Handy–Bessis bounds for the potential 4/r inside a hard wall at r = 6 (five dimensions, ℓ = 0)

A particle in five dimensions has H = ½p² + V(r) inside a hard wall at r = 6, with V = 4/r and ħ = m = 1. Its angular momentum is ℓ = 0. Bound the lowest level of this sector, E₀.

Bounds, including derived ones, are rounded outwards (lower ones down, upper ones up). Widths and widening factors come from the printed numbers.

The reduced radial function u obeys −0.5u″ + Uu = Eu, with U = r⁻² + 4r⁻¹, and vanishes at the origin like r². The lowest state has no node, so μₜ = ∫rᵗ Gu dr, with G = r², are the moments of a positive measure. For a test function Gh, (H − E)Gh = GR with
  R = −0.5h″ − 2r⁻¹h′ + (4r⁻¹ − E)h.
At E = E₀, ∫GRu dr = −σh(6), where σ = 0.5r² |u′| at r = 6. Taking h = rᵗ gives
  −Eμₜ + 4μₜ₋₁ − 0.5t(t + 3)μₜ₋₂ + σ·6ᵗ = 0
With μ₀ = 1, in terms of E and μ₁,
  σ = (−8 + E + 2Eμ₁)/13
  μ₋₁ = (4 + 6E − Eμ₁)/26

Their Hankel matrix must be positive, also when weighted by 6r⁻¹ − 1. Where that fails, some h has R > 0 and is not negative at a wall, which the integral above forbids at E₀. At E = 1.32,
  h = r⁴ − 15r³ + 67r² − 89r + 66.3
  h′ = 4r³ − 45r² + 134r − 89
  h″ = 12r² − 90r + 134
  R = −1.32r⁴ + 23.8r³ − 162.44r² + 520.48r − 778.516 + 443.2r⁻¹
R is positive for 0 < r < 6, with minimum 0.087 at r ≈ 4.31. As h > 0 too, the local energy E + R/h exceeds E, and E₀ > 1.32 (Barta).
At E = 1.346,
  h = −r⁶ + 23.3r⁵ − 193r⁴ + 660r³ − 831r² + 356r + 823.6
  h′ = −6r⁵ + 116.5r⁴ − 772r³ + 1980r² − 1662r + 356
  h″ = −30r⁴ + 466r³ − 2316r² + 3960r − 1662
  R = 1.346r⁶ − 35.3618r⁵ + 379.978r⁴ − 2126.36r³ + 6460.526r² − 9743.176r + 4470.4344 + 2582.4r⁻¹
R is positive for 0 < r < 6, with minimum 0.22 at r ≈ 4.55. Also h > 0, so E₀ > 1.346.
At E = 1.38,
  h = −r⁴ + 14r³ − 53r² + 22r + 48.2
  h′ = −4r³ + 42r² − 106r + 22
  h″ = −12r² + 84r − 106
  R = 1.38r⁴ − 23.32r³ + 143.14r² − 368.36r + 286.484 + 148.8r⁻¹
R is positive for 0 < r < 6, with minimum 0.13 at r ≈ 5.28. Here h(6) = 0.2, and h changes sign at r ≈ 1.57 and just inside the wall. Kept only where h < 0, so that hR < 0, the test function is a trial state of energy below E, so E₀ < 1.38.
At E = 1.351,
  h = r⁶ − 24r⁵ + 212r⁴ − 851.6r³ + 1716r² − 2262r + 957.7
  h′ = 6r⁵ − 120r⁴ + 848r³ − 2554.8r² + 3432r − 2262
  h″ = 30r⁴ − 480r³ + 2544r² − 5109.6r + 3432
  R = −1.351r⁶ + 36.424r⁵ − 409.412r⁴ + 2478.5116r³ − 8692.716r² + 17584.362r − 18921.8527 + 8354.8r⁻¹
R is positive for 0 < r < 6, with minimum 0.053 at r ≈ 5.09. Here h(6) = 0.1, and h changes sign at r ≈ 0.665 and just inside the wall, so E₀ < 1.351.
The table has the best bounds found as more moments are used, each with an exactly checked h. Diagonalization guides the search for E. The interval's width is relative to the first excitation energy in this sector, E₁ − E₀ ≈ 0.859.

moments up to | matrix size | E₀ | width | seconds
r² | 2 | ≥ 1.22 | — | 0.02
r⁴ | 3 | [1.326, 1.372] | 0.054 | 0.03
r⁶ | 4 | [1.3472, 1.3506] | 0.0040 | 0.03
r⁸ | 5 | [1.34948, 1.34983] | 4.1×10⁻⁴ | 0.03
r¹⁰ | 6 | [1.349563, 1.349582] | 2.2×10⁻⁵ | 0.04
r¹² | 7 | [1.34957580, 1.34957645] | 7.6×10⁻⁷ | 0.04
r¹⁴ | 8 | [1.349576016, 1.349576033] | 2.0×10⁻⁸ | 0.05

With moments up to r⁴: leaving out the matrix weighted by 6r⁻¹ − 1 widens the interval to [1.22, 1.372], by a factor of 3.3.

Let E* be the lowest level for ℓ = 1. With test functions r³ h, and now μₜ = ∫rᵗ r³ u dr and σ = 0.5r³ |u′| at r = 6,
  R = −0.5h″ − 3r⁻¹h′ + (4r⁻¹ − E)h
  −Eμₜ + 4μₜ₋₁ − 0.5t(t + 5)μₜ₋₂ + σ·6ᵗ = 0
  σ = (−16 + 3E + 4Eμ₁)/27
  μ₋₁ = (4 + 6E − Eμ₁)/27
At E = 1.4,
  h = r⁴ − 130r² + 496r + 408.4
  h′ = 4r³ − 260r + 496
  h″ = 12r² − 260
  R = −1.4r⁴ + 4r³ + 164r² − 1214.4r + 2322.24 + 145.6r⁻¹
R is positive for 0 < r < 6, with minimum 0.31 at r ≈ 4.64. Also h > 0, so E* > 1.4.
At E = 1.51,
  h = −r⁴ − 30r³ + 600r² − 2900r + 3577
  h′ = −4r³ − 90r² + 1200r − 2900
  h″ = −12r² − 180r + 1200
  R = 1.51r⁴ + 41.3r³ − 1008r² + 7139r − 21201.27 + 23008r⁻¹
R is positive for 0 < r < 6, with minimum 0.87 at r ≈ 5.15. Here h(6) = 1, and h changes sign at r ≈ 1.91 and just inside the wall, so E* < 1.51.
Moments up to r¹⁴ put E* in [1.471848453, 1.471848457], and E* − E₀ in [0.122272420, 0.122272441].